Ground state of a quantum graph with one independent loop and seven Dirichlet ends

The wires are AB, BC, BE, CD, CF, EG, EH, FI, GJ, IK, JM, KL, LM, FO, GO, IO, JO, KO, LO, MO of length 1. On each, the Hamiltonian is −d²/dx². At an end marked O, ψ = 0. At the vertices A to M, ψ is continuous and its outgoing slopes add up to zero. Bound the lowest level λ₁.

Bounds are rounded outwards (lower ones down, upper ones up), and the tabulated energies are rounded up. Gaps come from the printed bounds.

The total length is 20, and cutting AB, CD or EH would isolate a part from O, so rearrangement onto an interval with one free end gives λ₁ ≥ π²/1600 ≥ 0.00616.

The torsion function w solves −w″ = 1. Its vertex values, named after the vertices, obey Σ(own − neighbour's)/ℓ = Σℓ/2, summed over a vertex's wires, of lengths ℓ:

2A − 2B = 1
−2A + 6B − 2C − 2E = 3
−2B + 6C − 2D − 2F = 3
−2C + 2D = 1
−2B + 6E − 2G − 2H = 3
−2C + 6F − 2I = 3
−2E + 6G − 2J = 3
−2E + 2H = 1
−2F + 6I − 2K = 3
−2G + 6J − 2M = 3
−2I + 6K − 2L = 3
−2K + 6L − 2M = 3
−2J − 2L + 6M = 3

So (A, B, C, D, E, F, G, H, I, J, K, L, M) = (456, 427, 369, 398, 369, 195, 195, 398, 129, 129, 105, 99, 105)/58.

wire | ℓ | w, with x from the first end | maximum | ∫w | ∫w²
AB | 1 | 228/29 − x²/2 | 228/29 at A | 7.695 | 59.24
BC | 1 | 427/58 − x/2 − x²/2 | 7.362 at B | 6.945 | 48.32
BE | 1 | 427/58 − x/2 − x²/2 | 7.362 at B | 6.945 | 48.32
CD | 1 | 369/58 + x − x²/2 | 199/29 at D | 6.695 | 44.85
CF | 1 | 369/58 − 5x/2 − x²/2 | 6.362 at C | 4.945 | 25.21
EG | 1 | 369/58 − 5x/2 − x²/2 | 6.362 at E | 4.945 | 25.21
EH | 1 | 369/58 + x − x²/2 | 199/29 at H | 6.695 | 44.85
FI | 1 | 195/58 − 37x/58 − x²/2 | 3.362 at F | 2.876 | 8.38
GJ | 1 | 195/58 − 37x/58 − x²/2 | 3.362 at G | 2.876 | 8.38
IK | 1 | 129/58 + 5x/58 − x²/2 | 2.228 at x = 5/58 | 2.101 | 4.43
JM | 1 | 129/58 + 5x/58 − x²/2 | 2.228 at x = 5/58 | 2.101 | 4.43
KL | 1 | 105/58 + 23x/58 − x²/2 | 1.889 at x = 23/58 | 1.842 | 3.40
LM | 1 | 99/58 + 35x/58 − x²/2 | 1.889 at x = 35/58 | 1.842 | 3.40
FO | 1 | 195/58 − 83x/29 − x²/2 | 3.362 at F | 1.764 | 4.06
GO | 1 | 195/58 − 83x/29 − x²/2 | 3.362 at G | 1.764 | 4.06
IO | 1 | 129/58 − 50x/29 − x²/2 | 2.224 at I | 1.195 | 1.84
JO | 1 | 129/58 − 50x/29 − x²/2 | 2.224 at J | 1.195 | 1.84
KO | 1 | 105/58 − 38x/29 − x²/2 | 1.810 at K | 0.989 | 1.25
LO | 1 | 99/58 − 35x/29 − x²/2 | 1.707 at L | 0.937 | 1.12
MO | 1 | 105/58 − 38x/29 − x²/2 | 1.810 at M | 0.989 | 1.25

For a positive function, the least value of −w″/w is a lower bound (Barta), so λ₁ ≥ 1/max w ≥ 0.1271. As a trial state, w gives λ₁ ≤ ∫w/∫w² ≈ 67.34/343.8, at most 0.1959.

Grounding one more vertex (ψ = 0 there) gives a lowest level of at most λ₂. The new torsion function peaks at 4.104 for A, 2.309 for B, 4.011 for C, 110/21 for D, 4.011 for E, 5.950 for F, 5.950 for G, 110/21 for H, 7.281 for I, 7.281 for J, 7.654 for K, 201/26 for L and 7.654 for M. With B grounded it has A = 1/2, C = 275/152, D = 351/152, E = 275/152, F = 123/76, G = 123/76, H = 351/152, I = 235/152, J = 235/152, K = 231/152, L = 115/76, M = 231/152 and peaks at D and at H, so Barta gives λ₂ ≥ 0.433.

With more digits, the energy of w is 67.339/343.84 ≈ 0.1958, and its variance is 20/343.84 − 0.1958² ≈ 0.0198. Temple's bound is 0.1958 − 0.0198/(0.433 − 0.1958), so λ₁ ≥ 0.1123, no better than Barta's 0.1271. Each further step solves −v″ = w and replaces w by v. The table gives its energy and variance, and Temple's bound both with λ₂ ≥ 0.433 and with λ₂ ≥ 0.631, which an exact count of levels proves.

step | upper | variance | lower, with 0.433 | with 0.631 | smaller gap/upper | time so far
1 | 0.1959 | 0.0198 | 0.1123 | 0.1503 | 23% | <1 ms
2 | 0.17518 | 0.000630 | 0.1727 | 0.1737 | 0.84% | 4 ms
3 | 0.1742623 | 2.77×10⁻⁵ | 0.174155 | 0.174201 | 0.035% | 7 ms
4 | 0.17422182 | 1.223×10⁻⁶ | 0.1742170 | 0.1742191 | 0.0016% | 10 ms